Density-matrix bounds for SiF as its bond stretches, (11e, 8o)

The bond length is set to r = 1.4, 1.64, 2, 2.4, 2.8, 3.3 and 4.1 Å. At each point H is the Coulomb Hamiltonian of 11 electrons in the 8 natural orbitals of a ²B₁ CASSCF/def2-SVP solution, with 6 inner orbitals (4 a₁, 1 b₁, 1 b₂) kept full. This finite model is defined by its integrals in double precision, and its lower bounds say nothing about the continuum.

Orbitals at 1.64 Å (C2v labels; main atomic weights; outer means beyond the valence shells):
1 (a₁): σ on F; F 2s 84%, F 2p 10%
2 (a₁): Si 3sσ
3 (b₁), 4 (b₂): F 2pπ
5 (a₁): σ; F 2p 80%, Si 3p 14%
6 (b₁): Si 3pπ
7 (a₁): partly outer σ
8 (b₂): partly outer F pπ

E(r) is H's lowest doublet eigenvalue, in millihartree (mEh) from −388.175 hartree. The correlation energy will mean its depth below Φ, the high-spin determinant of these orbitals with most weight in that state. How do the lower bounds hold up along this path, and what do they prove about its shape?

Energy bounds are rounded outwards (lower ones down, upper ones up). The gaps and percentages that follow come from the printed numbers.

⟨H⟩ is linear in the one- and two-electron density matrices (the moments), so its minimum under conditions that every state obeys is a lower bound, here certified in interval arithmetic. The minimizing moments are called the optimum. With annihilators a, occupations n = a†a and their total N, ⟨B†B⟩ ≥ 0 for any linear combination B of monomials aa (D), a†a† (Q) or a†a (G). For aaa (T1) or a†aa (T2), the three-electron terms cancel in ⟨B†B + BB†⟩ ≥ 0. With S_z = S = 1/2, the sum rules are ⟨X(N↑ − 6)⟩ = ⟨X(N↓ − 5)⟩ = ⟨XS₊⟩ = 0 for X = 1 or a†a.

Full CI gives the trial state Ψ (²B₁), which is numerically exact, so the gaps below are the lower bounds' own slack.
r | natural occupations | weight of Φ | correlation energy | E ≤
1.4 Å | 2.00 2.00 2.00 1.99 1.98 1.00 0.02 0.01 | 0.98 | 53.0 | −7.029
1.64 Å | 2.00 2.00 2.00 1.98 1.98 1.00 0.02 0.02 | 0.98 | 60.3 | −60.296
2 Å | 2.00 2.00 2.00 1.98 1.97 1.00 0.03 0.02 | 0.97 | 67.0 | −18.619
2.4 Å | 2.00 2.00 2.00 1.98 1.94 1.00 0.06 0.02 | 0.96 | 72.2 | 49.267
2.8 Å | 2.00 2.00 2.00 1.99 1.82 1.00 0.18 0.01 | 0.90 | 93.7 | 99.189
3.3 Å | 2.00 2.00 2.00 1.99 1.43 1.00 0.58 0.01 | 0.65 | 164 | 125.799
4.1 Å | 2.00 2.00 2.00 1.99 1.11 1.00 0.89 0.01 | 0.44 | 246 | 133.020
At 4.1 Å, Φ is a poor reference. It may lie well above the Hartree–Fock determinant, which would make the relative gaps there look smaller.

Lower bounds, with each gap as a share of the correlation energy:
r | DQ | DQG | DQG+T1 | DQG+T1+T2
1.4 Å | −185.8 (337%) | −8.569 (2.9%) | −8.025 (1.9%) | −7.106 (0.15%)
1.64 Å | −279 (363%) | −62.128 (3.0%) | −61.525 (2.0%) | −60.428 (0.22%)
2 Å | −272 (378%) | −20.87 (3.4%) | −20.143 (2.3%) | −18.779 (0.24%)
2.4 Å | −208 (356%) | 46.34 (4.1%) | 47.363 (2.6%) | 49.158 (0.15%)
2.8 Å | −206 (326%) | 95.59 (3.8%) | 97.03 (2.3%) | 99.089 (0.11%)
3.3 Å | −255 (232%) | 122.97 (1.7%) | 124.467 (0.81%) | 125.715 (0.051%)
4.1 Å | −311 (180%) | 131.110 (0.78%) | 132.373 (0.26%) | 132.993 (0.011%)
mean seconds | 1.0 | 1.8 | 3.1 | 20

Next is the DQG optimum, uncertified. An eigenvalue is the least value of a condition's mean square over B with coefficients of norm 1 (– if above −10⁻⁵).
r | DQG gap | largest difference from Ψ's occupations | T1 eigenvalue | T2 eigenvalue | gap closed by T1
1.4 Å | 1.540 | 0.0012 | −0.00064 | −0.00093 | 35%
1.64 Å | 1.832 | 0.0016 | −0.00089 | −0.0013 | 33%
2 Å | 2.251 | 0.0023 | −0.0012 | −0.0019 | 32%
2.4 Å | 2.927 | 0.0047 | −0.0015 | −0.0028 | 35%
2.8 Å | 3.599 | 0.0052 | −0.0030 | −0.0040 | 40%
3.3 Å | 2.829 | 0.022 | −0.0034 | −0.0034 | 53%
4.1 Å | 1.910 | 0.039 | −0.0035 | −0.0029 | 66%

At 1.64 Å, Ψ has the leading weights |22222100⟩ 0.978, |22211111⟩ 0.0083, |22220120⟩ 0.0049 (digits are occupations of that point's natural orbitals, in order). The DQG optimum violates T1, for example on orbitals 2 [Si 3sσ], 3 [F 2pπ], 5 [σ], 6 [Si 3pπ] and 7 [partly outer σ]. Take B₁ = a₅↑a₃↓a₂↓ and B₂ = a₇↑a₆↓a₂↓ (braces are anticommutators).
rounded mean of | Ψ | DQG
{B₁†, B₁} = n₂↓n₃↓n₅↑ + (1−n₂↓)(1−n₃↓)(1−n₅↑) = 1 − n₂↓ − n₃↓ − n₅↑ + n₂↓n₃↓ + n₂↓n₅↑ + n₃↓n₅↑ | 0.9877 | 0.9873
{B₂†, B₂} = n₂↓n₆↓n₇↑ + (1−n₂↓)(1−n₆↓)(1−n₇↑) | 0.0010 | 0.0005
{B₁†, B₂} = [n₂↓ + (1−n₂↓)]a†₃↓a†₅↑a₇↑a₆↓ = a†₃↓a†₅↑a₇↑a₆↓ | 0.0276 | 0.0289
In the last column the cross term's size exceeds the Cauchy–Schwarz limit √(0.9873×0.0005) = 0.0222. For B = B₁ − 25B₂, ⟨B†B + BB†⟩ = 0.9873 + 625×0.0005 − 50×0.0289 = −0.1452, against 0.2327 in Ψ. Alone, this 2×2 block gives E ≥ −62.121, closing 0.4% of the gap.

That optimum also violates T2, for example on orbitals 4 [F 2pπ], 7 [partly outer σ] and 8 [partly outer F pπ]. For B = a†₇↑a₈↓a₄↓, {B†, B} = n₄↓(1−n₇↑)n₈↓ + (1−n₄↓)n₇↑(1−n₈↓) = n₇↑ − n₄↓n₇↑ + n₄↓n₈↓ − n₇↑n₈↓ has the mean 0.0004 in Ψ, but −0.0004 in that optimum. Alone, this inequality gives E ≥ −62.121, closing 0.4% of the gap.

At 2.8 Å, where the DQG gap is largest in mEh, Ψ has the leading weights |22222100⟩ 0.897, |22220120⟩ 0.078, |22221110⟩ 0.0095. The DQG optimum violates T1, for example on orbitals 4 [F 2pπ], 5 [σ] and 8 [outer F pπ]. For B = a₈↓a₅↓a₄↓, {B†, B} = n₄↓n₅↓n₈↓ + (1−n₄↓)(1−n₅↓)(1−n₈↓) = 1 − n₄↓ − n₅↓ − n₈↓ + n₄↓n₅↓ + n₄↓n₈↓ + n₅↓n₈↓ has the rounded mean 0.000 in Ψ, but −0.002 in that optimum. Alone, this inequality gives E ≥ 95.74, closing 4.2% of the gap.

That optimum also violates T2, for example on orbitals 4 [F 2pπ], 6 [Si 3pπ] and 8 [outer F pπ]. For B = a†₆↓a₈↑a₄↑, {B†, B} = n₄↑(1−n₆↓)n₈↑ + (1−n₄↑)n₆↓(1−n₈↑) = n₆↓ − n₄↑n₆↓ + n₄↑n₈↑ − n₆↓n₈↑ has the mean 0.0002 in Ψ, but −0.0012 in that optimum. Alone, this inequality gives E ≥ 95.64, closing 1.4% of the gap.

At 4.1 Å, Ψ has the leading weights |22222100⟩ 0.437, |22220120⟩ 0.326, |22221110⟩ 0.233. The DQG optimum violates T1, for example on orbitals 4 [F 2pπ], 5 [σ], 7 [σ*] and 8 [outer F pπ]. Take B₁ = a₈↑a₇↓a₄↓ and B₂ = a₈↑a₅↓a₄↓.
rounded mean of | Ψ | DQG
{B₁†, B₁} = n₄↓n₇↓n₈↑ + (1−n₄↓)(1−n₇↓)(1−n₈↑) = 1 − n₄↓ − n₇↓ − n₈↑ + n₄↓n₇↓ + n₄↓n₈↑ + n₇↓n₈↑ | 0.0002 | 0.0037
{B₂†, B₂} = n₄↓n₅↓n₈↑ + (1−n₄↓)(1−n₅↓)(1−n₈↑) | 0.0001 | 0.0020
{B₁†, B₂} = [n₄↓n₈↑ − (1−n₄↓)(1−n₈↑)]a†₇↓a₅↓ = −(1 − n₄↓ − n₈↑)a†₇↓a₅↓ | 0.0000 | 0.0059
In the last column the cross term's size exceeds the Cauchy–Schwarz limit √(0.0037×0.0020) = 0.0027. For B = B₁ − B₂, ⟨B†B + BB†⟩ = 0.0037 + 0.0020 − 2×0.0059 = −0.0061, against 0.0003 in Ψ. Alone, this 2×2 block, the better of two tried, gives E ≥ 131.294, closing 9.6% of the gap.

One point's lower bound and another's upper bound enclose E(4.1 Å) − E(1.64 Å), which the trial energies put at 193.316.
conditions | at least | at most | width over that
DQG | 131.110 − (−60.296) = 191.406 | 133.020 − (−62.128) = 195.148 | 1.9%
DQG+T1 | 132.373 − (−60.296) = 192.669 | 133.020 − (−61.525) = 194.545 | 0.97%
DQG+T1+T2 | 132.993 − (−60.296) = 193.289 | 133.020 − (−60.428) = 193.448 | 0.082%
DQG proves that 1.64 Å is the lowest of these points in this orbital space, whereas DQ cannot rule out 1.4 Å, 2 Å, 2.4 Å, 2.8 Å, 3.3 Å or 4.1 Å.